Confining the equilibrium size of ¹A₁ in two electrons on charges 3/2, 1/2, 1/2, 1/2 and 1/2 (centred tetrahedron)

Two electrons move in the continuum around fixed point charges: X(2), X(3), X(4) and X(5) form a regular tetrahedron, at a distance R from X(1) at its centre. In atomic units Ĥ = h₁ + h₂ + 1/r₁₂ + C/R, with h = −∇²/2 − (3/2)/r_X(1) − (1/2)/r_X(2) − (1/2)/r_X(3) − (1/2)/r_X(4) − (1/2)/r_X(5). Here C/R is the centres' exact repulsion, so C is 4·(3/4)/1 + 6·(1/4)/1.633 ≈ 3.919. The point group is Td, with X(1) at (0, 0, 0)R and X(2) at (0.58, 0.58, 0.58)R and the others placed by symmetry. E(R) is the lowest level in ¹A₁ (totally symmetric). Where is its minimum, with the shape held fixed?

Bounds are rounded outwards (lower ones down, upper ones up), C is rounded down in the bound for small R, and each chord's constant term comes from its rounded slope. Gaps and the percentage come from the printed numbers, and the gaps are rounded up.

At each size, h is replaced by certified lower bounds on its levels, and 1/r₁₂ by the smaller (Q r₁₂ Q)⁻¹ on a set Q of orbital pairs. That is Bazley's lower bound on E, and it also gives a ρ below the next level. A normalized ψ of K correlated Gaussians gives the upper bound λ, with residual r = (Ĥ − λ)ψ. For a shift c that makes Ĥ + c positive, (Ĥ − E)(Ĥ − ρ)/(Ĥ + c) ≥ 0. This weighted form of Temple's inequality puts E within the gap μ(ρ + c)/(ρ − λ) of λ, for a certified μ ≥ ⟨r|(Ĥ + c)⁻¹|r⟩, rounded up far enough to cover the rounding of λ. An uncertified scan with a small basis locates the well and guides the choice of sizes. At R = 3.22, where ρ = −1.002 and c = 6.384:

K | λ | weighted gap
8 | −1.4861 | 0.00671·5.382/0.4841 ≤ 0.0746
16 | −1.4886 | 0.000979·5.382/0.4866 ≤ 0.0109
32 | −1.48904 | 9.70×10⁻⁵·5.382/0.48704 ≤ 0.00108
64 | −1.4890822 | 5.62×10⁻⁶·5.382/0.4870822 ≤ 0.0000621

The well's lowest upper bound is U = −1.4890822, at R = 3.22. Other sizes, each with its own c, can do with fewer Gaussians where they lie well above that:

R | Bazley | ρ | K | λ | weighted gap | best lower bound L | seconds
0.8 | −0.6086 | 0.982 | 8 | −0.5630 | 0.00708·6.684/1.5450 ≤ 0.0307 | −0.5937 | 8.4
1.6 | −1.4226 | −0.443 | 16 | −1.39092 | 0.00104·5.508/0.94792 ≤ 0.00605 | −1.39697 | 13
2.15 | −1.5041 | −0.743 | 32 | −1.469087 | 0.000107·5.235/0.726087 ≤ 0.000772 | −1.469859 | 19
2.5 | −1.5201 | −0.856 | 64 | −1.4834442 | 7.47×10⁻⁶·5.177/0.6274442 ≤ 0.0000617 | −1.4835059 | 53
2.71 | −1.5244 | −0.909 | 64 | −1.4870585 | 7.34×10⁻⁶·5.246/0.5780585 ≤ 0.0000667 | −1.4871252 | 62
2.85 | −1.5264 | −0.939 | 64 | −1.4883091 | 7.07×10⁻⁶·5.287/0.5493091 ≤ 0.0000681 | −1.4883772 | 55
2.94 | −1.5269 | −0.956 | 64 | −1.4887725 | 6.83×10⁻⁶·5.312/0.5327725 ≤ 0.0000681 | −1.4888406 | 58
2.97 | −1.5273 | −0.961 | 64 | −1.4888794 | 6.29×10⁻⁶·5.32/0.5278794 ≤ 0.0000634 | −1.4889428 | 61
3 | −1.5273 | −0.966 | 64 | −1.4889650 | 6.65×10⁻⁶·5.328/0.5229650 ≤ 0.0000678 | −1.4890328 | 70
3.05 | −1.5278 | −0.975 | 64 | −1.4890653 | 6.34×10⁻⁶·5.341/0.5140653 ≤ 0.0000659 | −1.4891312 | 72
3.22 | −1.5275 | −1.002 | 64 | −1.4890822 | 5.62×10⁻⁶·5.382/0.4870822 ≤ 0.0000621 | −1.4891443 | 71
3.26 | −1.5281 | −1.007 | 64 | −1.4890278 | 5.86×10⁻⁶·5.391/0.4820278 ≤ 0.0000656 | −1.4890934 | 60
3.3 | −1.5278 | −1.013 | 64 | −1.4889565 | 5.16×10⁻⁶·5.4/0.4759565 ≤ 0.0000586 | −1.4890151 | 62
3.36 | −1.5276 | −1.021 | 64 | −1.4888201 | 6.13×10⁻⁶·5.413/0.4678201 ≤ 0.0000710 | −1.4888911 | 54
3.45 | −1.5276 | −1.033 | 64 | −1.4885617 | 5.07×10⁻⁶·5.432/0.4555617 ≤ 0.0000605 | −1.4886222 | 57
3.6 | −1.5275 | −1.050 | 64 | −1.4880239 | 4.83×10⁻⁶·5.462/0.4380239 ≤ 0.0000603 | −1.4880842 | 54
3.8 | −1.5269 | −1.070 | 64 | −1.4871797 | 4.48×10⁻⁶·5.499/0.4171797 ≤ 0.0000591 | −1.4872388 | 56
4.1 | −1.5261 | −1.096 | 64 | −1.4858093 | 4.24×10⁻⁶·5.549/0.3898093 ≤ 0.0000604 | −1.4858697 | 56
4.5 | −1.5261 | −1.123 | 64 | −1.4840216 | 4.11×10⁻⁶·5.607/0.3610216 ≤ 0.0000639 | −1.4840855 | 56
5 | −1.5252 | −1.148 | 64 | −1.4820474 | 3.29×10⁻⁶·5.469/0.3340474 ≤ 0.0000539 | −1.4821013 | 57
5.7 | −1.5243 | −1.170 | 32 | −1.479815 | 4.31×10⁻⁵·5.543/0.309815 ≤ 0.000772 | −1.480587 | 20
6.6 | −1.5238 | −1.198 | 32 | −1.477714 | 3.56×10⁻⁵·5.809/0.279714 ≤ 0.000740 | −1.478454 | 17
7.7 | −1.5234 | −1.217 | 32 | −1.475880 | 2.94×10⁻⁵·5.875/0.258880 ≤ 0.000668 | −1.476548 | 19
9 | −1.5227 | −1.230 | 32 | −1.474328 | 2.43×10⁻⁵·5.935/0.244328 ≤ 0.000591 | −1.474919 | 29
10.5 | −1.5209 | −1.285 | 32 | −1.473030 | 2.15×10⁻⁵·5.942/0.188030 ≤ 0.000680 | −1.473710 | 28
12.5 | −1.5211 | −1.282 | 32 | −1.471786 | 2.31×10⁻⁵·6.005/0.189786 ≤ 0.000731 | −1.472517 | 23

Scaling lengths by R turns R²Ĥ into a kinetic energy plus R times a fixed potential, so R²E is concave and lies above its chords. Between sizes a and b, R²(E − U) is therefore at least its own chord less |U|(R − a)(b − R). Give each size with L > U the reach w = R√((L − U)/|U|), rounded down. By Cauchy–Schwarz, E stays above U between two sizes whose reaches add up to more than the step between them:

R | L − U | w | w + next w, against the step
0.8 | 0.8953822 | 0.62 | 1.017 > 0.8
1.6 | 0.0921122 | 0.397 | 0.641 > 0.55
2.15 | 0.0192232 | 0.244 | 0.396 > 0.35
2.5 | 0.0055763 | 0.152 | 0.2502 > 0.21
2.71 | 0.0019570 | 0.0982 | 0.1602 > 0.14
2.85 | 0.0007050 | 0.062 | 0.0994 > 0.09
2.94 | 0.0002416 | 0.0374 | 0.0661 > 0.03
2.97 | 0.0001394 | 0.0287 | 0.0459 > 0.03
3 | 0.0000494 | 0.0172 | —
3.05 | −0.0000490 | no reach | —
3.22 | −0.0000621 | no reach | —
3.26 | −0.0000112 | no reach | —
3.3 | 0.0000671 | 0.0221 | 0.0601 > 0.06
3.36 | 0.0001911 | 0.038 | 0.0986 > 0.09
3.45 | 0.0004600 | 0.0606 | 0.1537 > 0.15
3.6 | 0.0009980 | 0.0931 | 0.2261 > 0.2
3.8 | 0.0018434 | 0.133 | 0.323 > 0.3
4.1 | 0.0032125 | 0.19 | 0.45 > 0.4
4.5 | 0.0049967 | 0.26 | 0.602 > 0.5
5 | 0.0069809 | 0.342 | 0.772 > 0.7
5.7 | 0.0084952 | 0.43 | 0.987 > 0.9
6.6 | 0.0106282 | 0.557 | 1.263 > 1.1
7.7 | 0.0125342 | 0.706 | 1.583 > 1.3
9 | 0.0141632 | 0.877 | 1.937 > 1.5
10.5 | 0.0153722 | 1.06 | 2.37 > 2
12.5 | 0.0165652 | 1.31 | —

For small R, uniting the centres and dropping the electrons' repulsion (1s², charge 7/2) gives E ≥ −12.25 + 3.9185/R, which is at least 0.81 up to R = 0.3. Its reach there is 0.372, and 0.992 > 0.5 joins it to R = 0.8. Over R ≤ 12.5, then, E is lowest between R = 3 and 3.3 (±4.8%), which proves a local minimum. The chords there, rounded down to R²E ≥ 13.6795722 − 9.0269558R, 14.6271946 − 9.3376517R, 15.5882996 − 9.6361315R and 15.9501730 − 9.7471356R, keep E above −1.489191, −1.490234, −1.489179 and −1.489117, so that minimum is in [−1.490234, −1.4890822]. Reaching R = 12.5 from there costs at least 0.0165652. Bazley's bounds alone do not exceed U on both sides, at these sizes.